A three-state model of the dipole moment μ_z of anthranilic acid, bounded by hand

Anthranilic acid, C₇H₇NO₂, has the SMILES Nc1ccccc1C(=O)O, whose order numbers its heavy atoms. It is held planar, with these (y, z) in Å: N1 (−2.17, −0.46), C2 (−0.97, 0.18), C3 (−0.93, 1.60), C4 (0.28, 2.28), C5 (1.50, 1.59), C6 (1.48, 0.20), C7 (0.27, −0.52), C8 (0.28, −1.99), O9 (−0.70, −2.72), O10 (1.53, −2.53), H on N1 (−2.18, −1.47), H on N1 (−3.03, 0.06), H on O10 (1.39, −3.49). The other hydrogens lie on the outer bisectors, with C–H = 1.09 Å. Take the Coulomb Hamiltonian Ĥ of 10 of its 12 valence π electrons (62 electrons in all are frozen) in 8 orbitals: π₂² π₃² π₄² π₅² π₆² of Hartree–Fock (RHF) in 6-31G, and the lowest 3 of the 4 virtual π combinations closest to the STO-3G space. A is the dipole moment μ_z, Σqz over all charges q, about the centre of nuclear charge (in D).

Keep only the RHF determinant Φ and the normalized parts π₆² → π₈² of ĤΦ and π₅ → π₇ of AΦ. In that order, rounding defines a finite model. With rows separated by semicolons, the energy above Φ's, in 0.01 Eh, is
H = [0, 6, 0; 6, 65, 0; 0, 0, 34],
and A = 1.512 + 0.1B, with
B = [0, 0, 50; 0, −13, 0; 50, 0, 52].
Enclose ⟨B⟩ in the lowest eigenvector ψ of H, whose eigenvalue is E₀. Bounds are rounded outwards.

The bounds on s² and 2sΔ, and the second proof's energy U, are rounded up before they are used. Widths and the percentage come from the printed numbers.

Without its first row and column, H has Gershgorin discs that start at 65 and 34. By interlacing, its second eigenvalue is at least β = 34. The discs of B give −50 ≤ B ≤ 102. A trial vector with mean energy U and variance σ² is within an angle of ψ whose sine s obeys s² ≤ σ²/(σ² + (β − U)²). If B has mean b and variance Δ² in it, splitting ψ along and across it gives b − 2sΔ − s²(b + 50) ≤ ⟨B⟩ ≤ b + 2sΔ + s²(102 − b).

Φ itself has U = b = 0, σ² = 6² = 36 and Δ² = 50² = 2500. So s² ≤ 36/(36 + 34²) ≈ 0.0303, 2sΔ ≤ 17.5, and ⟨B⟩ lies in [−20, 21].

First-order perturbation theory gives (1, −6/65, 0/34), and 20 times that rounds to v = (20, −2, 0). Then v·v = 404, Hv = (−12, −10, 0) and Bv = (0, 26, 1000), so U = −220/404 ≈ −0.544554, σ² = 244/404 − U² ≈ 0.30742, b = −52/404 ≈ −0.129 and Δ² = 1000676/404 − b² ≈ 2477. So s² ≤ 0.30742/(0.30742 + 34.545²) ≈ 0.000258, 2sΔ ≤ 1.60, and ⟨B⟩ lies in [−1.8, 1.5].

Correcting each entry but the first by its residual over H_ii − U gives (20, −2 + 11.1/65.5, 0/34.5), and 5 times that rounds to v = (100, −9, 0). Then v·v = 10081, Hv = (−54, 15, 0) and Bv = (0, 117, 5000), so U = −5535/10081 ≈ −0.5490527, σ² = 3141/10081 − U² ≈ 0.010117, b = −1053/10081 ≈ −0.104 and Δ² = 25013689/10081 − b² ≈ 2481. So s² ≤ 0.010117/(0.010117 + 34.549²) ≈ 8.48×10⁻⁶, 2sΔ ≤ 0.291, and ⟨B⟩ lies in [−0.40, 0.19].

Correcting each entry but the first by its residual over H_ii − U gives (100, −9 − 10.1/65.5, 0/34.5), and 5 times that rounds to v = (500, −46, 0). Then v·v = 252116, Hv = (−276, 10, 0) and Bv = (0, 598, 25000), so U = −138460/252116 ≈ −0.549191642, σ² = 76276/252116 − U² ≈ 0.00093181, b = −27508/252116 ≈ −0.109 and Δ² = 625357604/252116 − b² ≈ 2480. So s² ≤ 0.00093181/(0.00093181 + 34.549²) ≈ 7.81×10⁻⁷, 2sΔ ≤ 0.0881, and ⟨B⟩ lies in [−0.20, −0.02].

A second proof needs no gap. If H + λB − L is positive, its mean in ψ gives λ⟨B⟩ ≥ L − E₀ ≥ L − U, with U = −0.54919 from the last v. Each L is just under the lowest eigenvalue of H + λB, found numerically, at the best of 12 round λ of each sign. For λ = 0.001 and L = −0.54939 that matrix is [0.54939, 6, 0.05; 6, 65.53639, 0; 0.05, 0, 34.60139]. Eliminating from the last row up, exactly but shown rounded, leaves [0.549318, 6; 6, 65.53639], and finally 0.549318 − 6²/65.53639 ≈ 5×10⁻⁶. All pivots are positive, so ⟨B⟩ ≥ (−0.54939 + 0.54919)/0.001 = −0.2.

For λ = −0.001 and L = −0.54918 that matrix is [0.54918, 6, −0.05; 6, 65.56218, 0; −0.05, 0, 34.49718]. Eliminating from the last row up, exactly but shown rounded, leaves [0.549108, 6; 6, 65.56218], and finally 0.549108 − 6²/65.56218 ≈ 1×10⁻⁵. All pivots are positive, so ⟨B⟩ ≤ (−0.54918 + 0.54919)/(−0.001) = −0.01.

The two intervals are about equally wide. Together they put ⟨B⟩ in [−0.2, −0.02], and this model's ⟨A⟩ in [1.492, 1.51] D. Diagonalization (uncertified) gives E₀ = −0.54921, a second eigenvalue of 34.0 against β = 34, and ⟨B⟩ = −0.108, of whose size the width is 167%. With all ¹A′ states of these orbitals, ⟨A⟩ would be 1.33; the bounds cover neither the truncation nor the rounding.